20 + 10 unequal charges on the sphere S² with the inverse-cube repulsion 1/r³

30 classical particles lie on the unit sphere in ℝ³: 20 of kind A with charge q = 1 and 10 of kind B with charge q = 6. A pair at chord distance r has the energy qq′ times 1/r³. Enclose the lowest total energy E₀.

Bounds are rounded outwards (lower ones down, upper ones up). Unless stated otherwise, gaps come from the printed bounds, and shares of the gap are rounded so that they add up.

With t = x·y = 1 − r²/2, two unit charges have f(t) = 1/(2 − 2t)^(3/2). The zonal polynomials of S² are P₁ = t, P₂ = (3t² − 1)/2, P₃ = (5t³ − 3t)/2, P₄ = (35t⁴ − 30t² + 3)/8, … By the addition theorem, Σ_ij z_i z_j P_k(t_ij) ≥ 0 for any weights z.

First take z = q. Then any h = Σ c_k P_k ≤ f with c₁, c₂, … ≥ 0 gives E₀ ≥ [6400c₀ − 380h(1)]/2, as Σq = 80 and Σq² = 380. That is the Delsarte–Yudin problem for M = 320/19 ≈ 16.842 equal particles. If their low multipoles vanished, a particle's partners would have Σ t^j = M⟨t^j⟩ − 1, with the uniform average ⟨t^j⟩, that is −1, 4.614, −1, 2.3684, −1, 1.406, … The best h of degree m touches f at the nodes t of their Gauss or Radau rule, with weights w, and proves 190 Σ w f. The table uses the unrounded t and w.
m | t (w) | f(t) | lower bound
1 | −0.063 (15.84) | 0.3225 | 970
2 | −1 (3.91), 0.243 (11.94) | 0.1250, 0.5373 | 1311
3 | −0.614 (7.7), 0.458 (8.14) | 0.1724, 0.8868 | 1623
4 | −1 (1.66), −0.367 (7.76), 0.545 (6.43) | 0.1250, 0.2213, 1.153 | 1773
5 | −0.816 (3.85), −0.159 (6.6), 0.592 (5.39) | 0.1445, 0.2835, 1.355 | 1848
6 | −1 (0.48), −0.751 (3.83), −0.125 (6.26), 0.596 (5.27) | 0.1250, 0.1526, 0.2964, 1.379 | 1854

A single h touches f at the same t for all pairs, whatever their charges. Instead give pairs of the kinds a and b their own h_ab = c_ab + Σ G_k[a, b] P_k ≤ f. If the matrices G_k are positive semidefinite, each multipole term T_k = ½ Σ_ij q_i q_j G_k[a_i, a_j] P_k(t_ij) is nonnegative, and E is a constant plus Σ_pairs qq′(f − h_ab) + Σ T_k. A certificate of degree 4, checked in interval arithmetic, is
h_AA = 0.8984 + 2.167 P₁ + 2.236 P₂ + 1.897 P₃ + 1.054 P₄
h_AB = 0.8744 + 1.682 P₁ + 1.53 P₂ + 1.031 P₃ + 0.433 P₄
h_BB = 0.776 + 1.306 P₁ + 1.047 P₂ + 0.571 P₃ + 0.178 P₄
The G_k pass an exact positivity test, with determinants 0.00098, 0.00019, 0.020, 0.00012. The constant is qq′c_ab for each pair, less ½q² Σ_k G_k[a, a] for each particle:
E₀ ≥ 190 × 0.8984 + 1200 × 0.8744 + 1620 × 0.776 − 10 × 7.354 − 180 × 3.102 = 1845.196.

Semidefinite programs give the best certificates. The middle columns are the dual optimum's nearest shell with at least 0.05 partners, as t (partners), and are uncertified.
degree | A around A | A around B | B around B | lower bound | seconds
1 | 0.031 (19) | −0.031 (20) | −0.098 (9) | 973 | 0.07
2 | 0.372 (13.12) | 0.288 (15.53) | 0.192 (6.71) | 1321 | 0.1
4 | 0.719 (8.86) | 0.608 (7.09) | 0.464 (4.11) | 1846 | 0.2
6 | 0.829 (4.77) | 0.697 (5.44) | 0.499 (3.48) | 2049.0 | 0.2
9 | 0.86 (2.05) | 0.732 (6.02) | 0.502 (2.39) | 2113.9 | 0.4
15 | 0.854 (1.72) | 0.743 (5.93) | 0.533 (1.5) | 2127.7 | 0.9
24 | 0.855 (1.72) | 0.743 (5.92) | 0.533 (1.52) | 2127.8 | 1.5

The best of 800 numerical descents (point group C1) has its nearest pairs in these ranges (up to four in a row).
pairs | t (partners) | energy of all such pairs
A around A | 0.88 to 0.76 (2.3), 0.57 to −0.98 (16.7) | 203.89
A around B | 0.78 to 0.69 (5.3), 0.47 to 0.16 (3.4), −0.01 to −1 (11.3) | 1163.34
B around B | 0.58 to 0.5 (1.6), 0.32 to 0.18 (2.8), 0.08 to 0.07 (0.4), −0.27 to −0.3 (0.4) | 772.80
So 2127.8 ≤ E₀ ≤ 2140.1. Relative to the upper bound, the gap is 13% with a single h of degree 6, and with matrices 55% at degree 1, 38% at 2, 14% at 4, 4.3% at 6, 1.2% at 9, 0.58% at 15 and 0.57% at 24.

From unrounded values, the last gap comes from f − h on AB pairs (22%), f − h on BB pairs (15%), T₃ (9%), f − h on AA pairs (9%) and other terms, each no larger (45% in all). In the degree-24 certificate, the top eigenvectors of G₁, G₂, …, times the charges, weight a B 3.72, 3.17, 2.59, 1.98, 1.35, 0.71, 0.06, −0.58 times as much as an A, against the charge ratio 6.